Is the CCSD density matrix that of any state? Carbon monosulfide (CS) at 2.6 Å, (8e, 7o)

The bond is stretched from 1.54 to 2.6 Å. H is the Coulomb Hamiltonian of 8 electrons in the 7 natural orbitals of a ¹A₁ CASSCF/cc-pVTZ solution, with 7 inner orbitals (5 a₁, 1 b₁, 1 b₂) kept full. This finite model is defined by its integrals in double precision, and its lower bounds say nothing about the continuum.

Orbitals (C2v labels; main atomic weights):
1 (a₁): C 2sσ
2 (a₁): σ; S 3p 66%, C 2p 33%
3 (b₁), 4 (b₂): π; S 3p 79%, C 2p 21%
5 (b₁), 6 (b₂): π*; C 2p 79%, S 3p 21%
7 (a₁): σ*; C 2p 66%, S 3p 31%

The determinant Φ with occupations |2222000⟩ lies at −434.9789 hartree. E is H's lowest singlet eigenvalue, in millihartree (mEh) from there, and −E will be called the correlation energy. Which positivity conditions do the CCSD moments break, and does that take the CCSD energy below E?

Energy bounds are rounded outwards (lower ones down, upper ones up), and the Hartree–Fock, MP2, CCSD and CCSD(T) energies towards E. The bounds' gaps, and the percentages that follow, come from the printed numbers.

⟨H⟩ is linear in the one- and two-electron density matrices (the moments), so its minimum under conditions that every state obeys is a lower bound, here certified in interval arithmetic. The minimizing moments are called the optimum. With annihilators a, occupations n = a†a and their total N, ⟨B†B⟩ ≥ 0 for any linear combination B of monomials aa (D), a†a† (Q) or a†a (G). For aaa (T1) or a†aa (T2), the three-electron terms cancel in ⟨B†B + BB†⟩ ≥ 0. The moments are spin-invariant, and obey the sum rules ⟨X(N − 8)⟩ = ⟨XS_z⟩ = 0 for X = 1 or a†a.

Full CI (142 ¹A₁ functions) gives a state Ψ with the leading weights |2222000⟩ 0.571, |2211110⟩ 0.055, |2220020⟩ 0.053, |2202200⟩ 0.053, |2112101⟩ 0.030, |2121011⟩ 0.030. Another singlet lies only about 33 mEh higher, so an optimum may resemble a mixture of states more than Ψ. Ψ proves E ≤ −274.54 and is numerically exact, so a lower bound's gap to that is its own slack. MP2, CCSD (iterated from the CISD amplitudes) and CCSD(T) are floating-point values for the same H, on the restricted Hartree–Fock solution that Φ relaxes to. Its HOMO–LUMO gap is 0.36 hartree. In mEh from Φ, it lies at −93.02, MP2 at −130.04, CCSD at −250.40 and CCSD(T) at −324.19. Counted from Hartree–Fock, as is usual, the correlation energy would be only 181.52 mEh, and the shares of −E below would be 1.5 times as large.

The CCSD moments are symmetrized matrix elements between its left (Λ) and right states. They obey the sum rules and give its energy, but since the two states differ, squares need not be positive. Like the optima, they are uncertified. In this selection, n with no arrow counts both spins, and S is an orbital's spin.
rounded mean of | Ψ | CCSD | DQG+T1+T2 | DQG
n₁ | 1.958 | 1.969 | 1.956 | 1.924
n₂ | 1.752 | 1.810 | 1.739 | 1.768
n₃, n₄ | 1.659 | 2.020 | 1.661 | 1.644
n₅, n₆ | 0.357 | −0.013 | 0.357 | 0.383
n₇ | 0.257 | 0.206 | 0.269 | 0.255
a†₅↑a†₅↓a₃↓a₃↑ | −0.190 | −0.045 | −0.191 | −0.211
a†₇↑a†₇↓a₂↓a₂↑ | −0.190 | −0.217 | −0.199 | −0.221
a†₅↑a†₅↓a₁↓a₁↑ | −0.069 | −0.084 | −0.071 | −0.090
S₃·S₅ | −0.080 | 0.022 | −0.077 | −0.059
S₂·S₇ | −0.046 | −0.042 | −0.047 | −0.050

An eigenvalue is the least value of a condition's mean square over B with coefficients of norm 1. For the CCSD moments:
condition | eigenvalue | its operator B
D | −0.082 | 0.61 a₅↓a₂↑ + 0.61 a₅↑a₂↓ − 0.29 a₇↓a₃↑ − 0.29 a₇↑a₃↓ + 0.18 a₇↓a₅↑ + …
Q | −0.087 | 0.62 a†₃↑a†₇↓ + 0.62 a†₃↓a†₇↑ − 0.29 a†₂↑a†₅↓ − 0.29 a†₂↓a†₅↑ − 0.16 a†₂↑a†₃↓ + …
G | −0.27 | 0.41 a†₃↑a₅↑ + 0.41 a†₃↓a₅↓ − 0.41 a†₄↑a₆↑ − 0.41 a†₄↓a₆↓ + 0.32 a†₂↑a₇↑ + …
T1 | −0.14 | 0.44 a₇↑a₅↑a₃↓ − 0.44 a₇↑a₆↑a₄↓ − 0.42 a₇↑a₅↓a₃↑ + 0.42 a₇↑a₆↓a₄↑ − 0.33 a₅↓a₅↑a₂↑ + …
T2 | −0.30 | 0.35 n₂↑a₇↑ − 0.29 a†₃↓a₅↓a₂↑ + 0.29 a†₄↓a₆↓a₂↑ − 0.29 a†₃↑a₅↑a₂↑ + 0.29 a†₄↑a₆↑a₂↑ + …

CCSD violates D, for example on orbitals 2 [σ] and 5 [π*]. For B = a₅↓a₂↑, B†B = n₂↑n₅↓ has the mean 0.135 in Ψ, but −0.032 in CCSD.

CCSD violates Q, for example on orbitals 3 [π] and 7 [σ*]. For B = a†₃↑a†₇↓, B†B = (1−n₃↑)(1−n₇↓) = 1 − n₃↑ − n₇↓ + n₃↑n₇↓ has the mean 0.127 in Ψ, but −0.038 in CCSD.

CCSD violates G, for example on orbitals 2 [σ], 3 [π], 5 [π*] and 7 [σ*]. Take B₁ = a†₅↑a₇↑ and B₂ = a†₃↑a₂↑.
rounded mean of | Ψ | CCSD
B₁†B₁ = (1−n₅↑)n₇↑ = n₇↑ − n₅↑n₇↑ | 0.088 | 0.094
B₂†B₂ = n₂↑(1−n₃↑) = n₂↑ − n₂↑n₃↑ | 0.132 | −0.019
B₁†B₂ = a†₇↑a₅↑a†₃↑a₂↑ = a†₃↑a†₇↑a₅↑a₂↑ | 0.072 | 0.084
The last column's −0.019 for B₂ is already impossible, and the cross term makes it worse. For B = B₁ − B₂, ⟨B†B⟩ = 0.094 − 0.019 − 2×0.084 = −0.093, against 0.076 in Ψ.

CCSD violates T1, for example on orbitals 2 [σ], 4 [π], 6 [π*] and 7 [σ*]. Take B₁ = a₇↓a₆↑a₂↑ and B₂ = a₇↓a₇↑a₄↑ (braces are anticommutators).
rounded mean of | Ψ | CCSD
{B₁†, B₁} = n₂↑n₆↑n₇↓ + (1−n₂↑)(1−n₆↑)(1−n₇↓) = 1 − n₂↑ − n₆↑ − n₇↓ + n₂↑n₆↑ + n₂↑n₇↓ + n₆↑n₇↓ | 0.050 | 0.059
{B₂†, B₂} = n₄↑n₇↑n₇↓ + (1−n₄↑)(1−n₇↑)(1−n₇↓) | 0.149 | −0.012
{B₁†, B₂} = [n₇↓ + (1−n₇↓)]a†₂↑a†₆↑a₇↑a₄↑ = a†₂↑a†₆↑a₇↑a₄↑ | −0.072 | −0.084
The last column's −0.012 for B₂ is already impossible, and the cross term makes it worse. For B = B₁ + B₂, ⟨B†B + BB†⟩ = 0.059 − 0.012 − 2×0.084 = −0.121, against 0.055 in Ψ.

CCSD violates T2, for example on orbitals 2 [σ], 3 [π], 5 [π*] and 7 [σ*]. Take B₁ = a†₂↓a₇↓a₃↑ and B₂ = a†₃↓a₅↓a₃↑.
rounded mean of | Ψ | CCSD
{B₁†, B₁} = (1−n₂↓)n₃↑n₇↓ + n₂↓(1−n₃↑)(1−n₇↓) = n₂↓ − n₂↓n₃↑ − n₂↓n₇↓ + n₃↑n₇↓ | 0.187 | 0.010
{B₂†, B₂} = n₃↑(1−n₃↓)n₅↓ + (1−n₃↑)n₃↓(1−n₅↓) | 0.140 | −0.013
{B₁†, B₂} = −[n₃↑ + (1−n₃↑)]a†₃↓a†₇↓a₅↓a₂↓ = −a†₃↓a†₇↓a₅↓a₂↓ | −0.072 | −0.084
The last column's −0.013 for B₂ is already impossible, and the cross term makes it worse. For B = B₁ + B₂, ⟨B†B + BB†⟩ = 0.010 − 0.013 − 2×0.084 = −0.171, against 0.183 in Ψ.

The lower bounds L are:
conditions | L | gap over −E | seconds
DQ | −1476.76 | 438% | 0.04
DQG | −298.06 | 8.6% | 0.08
DQG+T1 | −295.35 | 7.6% | 0.2
DQG+T1+T2 | −280.73 | 2.3% | 0.7
Each comes with an identity ⟨H⟩ − L = a sum of squares, which holds for any moments that obey the sum rules. Split by condition, the certificates found give, in mEh:
certificate | moments | D | Q | G | T1 | T2 | rounding | ⟨H⟩ − L
DQ | Ψ | 191.44 | 1010.76 | – | – | – | 0.02 | 1202.22
DQ | CCSD | 175.86 | 1050.50 | – | – | – | 0.00 | 1226.36
DQG | Ψ | 0.09 | 7.75 | 15.66 | – | – | 0.02 | 23.52
DQG | CCSD | 0.55 | 21.00 | 26.11 | – | – | 0.00 | 47.66
DQG+T1 | Ψ | 0.00 | 5.54 | 9.67 | 5.59 | – | 0.01 | 20.81
DQG+T1 | CCSD | 0.00 | 19.90 | 24.95 | 0.10 | – | 0.00 | 44.95
DQG+T1+T2 | Ψ | 0.04 | 1.33 | 1.04 | 0.00 | 3.76 | 0.02 | 6.19
DQG+T1+T2 | CCSD | 0.31 | 10.09 | 8.95 | 0.00 | 10.98 | 0.00 | 30.33

CCSD is at least 24.14 mEh above E (about 8.8% of −E), although no state has its moments. DQG already shows that CCSD(T) is below E, and DQG+T1+T2 puts it at least 43.46 mEh below (about 16% of −E). MP2 is at least 144.50 mEh above E (about 53% of −E).